Casimir inequalities for a spin-(½, ½, 3/2) Heisenberg strip with three sites and one octagon per cell

Each cell n ∈ ℤ has spins aₙ, bₙ and cₙ of lengths ½, ½ and 3/2 (ħ = 1), and

H = Σₙ [aₙ·bₙ + aₙ·bₙ₊₁ + bₙ·cₙ₊₁ + cₙ·aₙ₊₂].

Bound the ground-state energy per cell, e, in exact rationals by adding angular momenta.

Bounds and percentage ranges are rounded outwards (lower ends down, upper ends up), but a fraction's decimal after ≈ is rounded to the nearest. The gap and percentages come from the printed bounds.

Averaged over n, let x = ⟨aₙ·bₙ⟩, y = ⟨aₙ·bₙ₊₁⟩ and z = ⟨bₙ·cₙ₊₁ + cₙ·aₙ₊₂⟩/2, so that e = x + y + 2z. A block here is two groups of spins, with one coupling inside each and one between them. The pairs in a group of total length A add up to [A(A + 1) − Σs(s + 1)]/2, and groups of lengths A ≥ B have a scalar product in [−B(A + 1), AB]. A block's lowest level, averaged over its images under the lattice's symmetries, is a linear inequality on the means, and a linear program combines these.

Single bonds give x ≥ −3/4, y ≥ −3/4 and z ≥ −5/4, so e ≥ −3/4 − 3/4 − 5/2 = −4.

Blocks of three spins:
- b₁·(a₁ + c₂) ≥ −½×(2 + 1), so x + z ≥ −3/2 (the last optimum had −2).
- b₂·(a₁ + c₃) ≥ −½×(2 + 1), so y + z ≥ −3/2 (was −2).
Then e = (x + z) + (y + z) ≥ −3/2 − 3/2 = −3. An optimal point is x = −1/2, y = −1/2, z = −1. Such blocks of four, five or six gain nothing in x, y and z alone.

Bring in the uncoupled p = ⟨bₙ·cₙ + cₙ·aₙ₊₁⟩/2, q = ⟨cₙ·cₙ₊₁⟩, r = ⟨aₙ·cₙ₊₁ + cₙ·bₙ₊₂⟩/2 and t = ⟨aₙ·cₙ₊₂ + cₙ·bₙ₊₃⟩/2, which must cancel in the end:
- b₂·(a₁ + a₂ + c₃) ≥ −½×(5/2 + 1), so x + y + z ≥ −7/4 (was −2).
- With a₁ + c₂ of length 1 or 2, 4 b₁·(a₁ + c₂) + a₁·c₂ is at least −4 − 5/4 = −21/4 or −6 + 3/4 = −21/4, so 4x + 4z + r ≥ −21/4.
- With a₁ + c₂ and b₂ + c₃ of lengths (1, 1), (1, 2), (2, 1) or (2, 2), −2 (a₁ + c₂)·(b₂ + c₃) + a₁·c₂ + 2 b₂·c₃ is at least −2 − 5/4 − 5/2 = −23/4, −4 − 5/4 + 3/2 = −15/4, −4 + 3/4 − 5/2 = −23/4 or −8 + 3/4 + 3/2 = −23/4, so −2y + 2z − 2p − 2q + r − 2t ≥ −23/4.
- With a₁ + c₃ of length 1 or 2, 4 b₂·(a₁ + c₃) + a₁·c₃ is at least −4 − 5/4 = −21/4 or −6 + 3/4 = −21/4, so 4y + 4z + t ≥ −21/4.
- With a₁ + c₁ and b₂ + c₂ of lengths (1, 1), (1, 2), (2, 1) or (2, 2), −2 (a₁ + c₁)·(b₂ + c₂) + 2 a₁·c₁ + b₂·c₂ is at least −2 − 5/2 − 5/4 = −23/4, −4 − 5/2 + 3/4 = −23/4, −4 + 3/2 − 5/4 = −15/4 or −8 + 3/2 + 3/4 = −23/4, so −2y + p − 2q − 2r ≥ −23/4.
- With c₂ + c₃ of length 0, 1, 2 or 3, −6 a₁·(c₂ + c₃) + c₂·c₃ is at least 0 − 15/4 = −15/4, −3 − 11/4 = −23/4, −6 − 3/4 = −27/4 or −9 + 9/4 = −27/4, so q − 6r − 6t ≥ −27/4.
Then e = (2/41)(x + y + z) + (39/164)(4x + 4z + r) + (5/82)(y + z) + (1/164)(−2y + 2z − 2p − 2q + r − 2t) + (19/82)(4y + 4z + t) + (1/82)(−2y + p − 2q − 2r) + (3/82)(q − 6r − 6t) ≥ −7/82 − 819/656 − 15/164 − 23/656 − 399/328 − 23/328 − 81/328 = −491/164 ≈ −2.9939. An optimal point is x = −1/4, y = −21/82, z = −51/41, p = −99/164, q = 345/164, r = 119/164, t = 3/4.

All two-group blocks of up to six among nine consecutive spins (ordered a₁, b₁, c₁, a₂, …), with 16 unknowns, give e ≥ −2.9655 from 15 inequalities, a separate certificate that is not printed. The uncoupled p, q, r and t were picked with hindsight, by trying subsets of the means in this program's certificate.

From above, take products of blocks in which two groups at full length are coupled to their least total spin. The projection theorem gives the moments, and a bond between blocks has their product. Periods of 1, 2 and 3 cells were searched.
- Single spins, repeated every two cells: point a₁, b₂, c₂ up and b₁, c₁, a₂ down. Then x = −1/4, y = 1/4 and z = −3/4, so e ≤ −3/2 = −1.5.
- Pairs, repeated every two cells: couple c₂ with b₁ to total spin 1, pointing down, so that ⟨b₁·c₂⟩ = −5/4, ⟨cᶻ₂⟩ = −5/4 and ⟨bᶻ₁⟩ = 1/4; likewise c₁ with a₃, pointing up; point a₂ up and b₂ down. Then x = (−1/16 − 1/4)/2 = −5/32, y = 1/8 and z = (−2×5/4 − 2×5/8)/4 = −15/16, so e ≤ −61/32 ≈ −1.9063.
- Up to five spins, repeated every two cells: couple c₂ with b₁ + a₄ (spin 1) to total spin ½, pointing down, so that, for example, ⟨b₁·c₂⟩ = −5/4, ⟨cᶻ₂⟩ = −5/6 and ⟨bᶻ₁⟩ = 1/6; likewise c₃ with b₂ + a₅, pointing up. Then x = −1/36, y = 1/36 and z = −5/4, so e ≤ −5/2 = −2.5.

Numerically, locally translation-invariant density matrices on 9 spins certify e ≥ −2.871 (2 s for the best cluster tried), and a matrix-product state of bond dimension 32 certifies e ≤ −2.691 (4 s). The gap between the rational bounds −2.9655 (from all two-group blocks) and −5/2 is 0.466, about 17% of |e| ≈ 2.691. By the numerical bounds, the rational lower bound's own error is 20 to 59% of that gap.

The matrix-product state has x = −0.179, y = −0.180, z = −1.166, p = −0.260, q = 0.996, r = 0.370 and t = 0.422 (uncertified). Its excess over −491/164, which includes its own error, is the sum of each inequality's slack times its multiplier:

inequality | slack | multiplier | product
x + y + z ≥ −7/4 | 0.225 | 2/41 | 0.011
4x + 4z + r ≥ −21/4 | 0.240 | 39/164 | 0.057
y + z ≥ −3/2 | 0.154 | 5/82 | 0.009
−2y + 2z − 2p − 2q + r − 2t ≥ −23/4 | 1.832 | 1/164 | 0.011
4y + 4z + t ≥ −21/4 | 0.288 | 19/82 | 0.067
−2y + p − 2q − 2r ≥ −23/4 | 3.118 | 1/82 | 0.038
q − 6r − 6t ≥ −27/4 | 2.994 | 3/82 | 0.110

These products, from the rounded means, add up to 0.303.

With coupling J on the z bonds, e = x + y + 2Jz. Keep to coupled pairs. Other blocks then matter too:
- a₁·(b₁ + b₂) ≥ −½×(1 + 1), so x + y ≥ −1.

J | optimal x, y, z | e ≥
0 to 1/2 | −1/4, −3/4, −3/4 | −1 − (3/2)J
1/2 to 4 | −1/4, −1/4, −5/4 | −1/2 − (5/2)J